Temple's bound with a proved gap for a 15-site piece of the square lattice in the Hubbard model

The sites, with one orbital each, lie on a square grid:

 1   2       3   4
 5   6   7   8   9
10      11  12
13  14  15

The 18 nearest-neighbour bonds are 1–2, 3–4, 5–6–7–8–9, 11–12, 13–14–15, 1–5, 2–6, 3–8, 4–9, 5–10, 7–11, 8–12, 10–13 and 11–15. The Hamiltonian is H = −t Σ hᵢⱼ + Σ εᵢnᵢ + U Σ nᵢ↑nᵢ↓, where hᵢⱼ = Σσ (c†ᵢσ cⱼσ + h.c.) hops along a bond. Here t = 1 and U = 6, so energies are in units of t. The site energy εᵢ is −1 on site 12, and 0 elsewhere.

With three electrons and total spin 1/2, this finite lattice model has 1,120 multiplets, with energies E₀ ≤ E₁ ≤ …. We bound E₀ from both sides, using only products of the Hamiltonian with vectors.

Bounds are rounded outwards: lower ones (including Temple's ρ) down, and upper ones (the mean energies) up. Differences and percentages come from the printed numbers.

Temple's inequality says that a state with mean energy m and variance σ² gives E₀ ≥ m − σ²/(ρ − m), provided that m < ρ ≤ E₁. It follows from ⟨(H − E₀)(H − ρ)⟩ ≥ 0. A Ritz value for E₁ is an upper bound, so it can't serve as ρ. But the repulsion is positive, so no level Eⱼ falls as U grows, and at U = 0 all are known. The one-electron levels are −2.7796, −2.2233, −1.7879, −1.5511, −0.9572, −0.6858, −0.2700, 0, 0.1658, 0.3588, 0.7676, 1.4924, 1.7415, 2.1612 and 2.5676. Listing their occupations from the lowest up, the free doublets begin:

level | occupations | energy
E₀ | 21 | −7.7825
E₁ | 201 | −7.3471
E₂ | 12 | −7.2262
E₃ | 2001 | −7.1103
E₄–E₅ | 111 | −6.7908

The free E₁ gives ρ = −7.348, but at U = 6 the best trial state has m = −7.271938, which is above it. So start from E₃ ≥ −7.111 and raise U in steps, with the start and the steps planned from the numerical low spectrum up to the final U. Eⱼ ≥ x means that at most j levels lie below x, so finding i of them in a window under x leaves at most j − i below the window, there and at all larger U. Residuals verify each value to 10⁻⁴ (0.01 s in all, without the planning).

U | known | eigenvalues found below that | conclusion
0.65 | E₃ ≥ −7.111 | −7.1170 | E₂ ≥ −7.118
1.55 | E₂ ≥ −7.118 | −7.1237 | E₁ ≥ −7.124

So ρ = −7.124 is valid at U = 6, whereas such a chain from E₂ is estimated to end near −7.23. The trial states are Lanczos vectors grown from the free ground doublet, which has Σ⟨nᵢ↑nᵢ↓⟩ = 0.00139 + 0.00200 + 2×0.00406 + 0.00127 + 0.00548 + 0.01243 + 0.02292 + 0.05992 + 0.00048 + 0.01843 + 0.06006 + 0.00009 + 0.00007 + 0.00064 = 0.19330, and so m ≈ −7.7825 + 6×0.19330. The tridiagonal matrix begins with −6.62, 2.96, −0.27, −0.92, 0.57 on its diagonal and 2.37, 2.74, 3.15, 3.24 beside it. Lehmann's bound is Temple's for the vector of the same Krylov space that makes it highest. Widths are shares of the 0.650 that m gains in all.

Lanczos steps | m ≥ E₀ | σ² | ρ − m | Temple | width | Lehmann | width
0 | −6.622 | 5.61 | −0.502 | no bound | – | no bound | –
1 | −7.176 | 0.389 | 0.052 | −14.7 | 1158% | −14.4 | 1111%
2 | −7.238 | 0.0963 | 0.114 | −8.09 | 131% | −7.93 | 106%
3 | −7.258 | 0.0436 | 0.134 | −7.59 | 51% | −7.47 | 33%
4 | −7.2658 | 0.0224 | 0.1418 | −7.43 | 25% | −7.353 | 13%
6 | −7.270 | 0.00414 | 0.146 | −7.299 | 4.5% | −7.286 | 2.5%
8 | −7.27156 | 0.00113 | 0.14756 | −7.2793 | 1.2% | −7.2751 | 0.54%
10 | −7.2718076 | 0.000265 | 0.1478076 | −7.2737 | 0.29% | −7.27263 | 0.13%
12 | −7.271883 | 0.000102 | 0.147883 | −7.27258 | 0.11% | −7.27215 | 0.041%
15 | −7.271925 | 0.000034 | 0.147925 | −7.27216 | 0.036% | −7.271990 | 0.010%
20 | −7.271938 | 0.0000021 | 0.147938 | −7.271953 | 0.0023% | −7.271944 | 0.00092%

Taking E₀ ≈ −7.271938, after four steps the upper bound is off by 0.0061 and Temple's by 0.16. The inequality allows the admixed states to sit at ρ, 0.148 above E₀, while their typical excitation energy σ²/(m − E₀) is 0.0224/0.0061 ≈ 3.7. The numerical E₁ ≈ −6.945 in place of ρ would narrow Temple's last bracket by a factor of 2.21. Temple's last bound is −7.271953, and Lehmann's best gives −7.271944 ≤ E₀ ≤ −7.271938. This doublet is nondegenerate, with the next at least 0.147938 higher.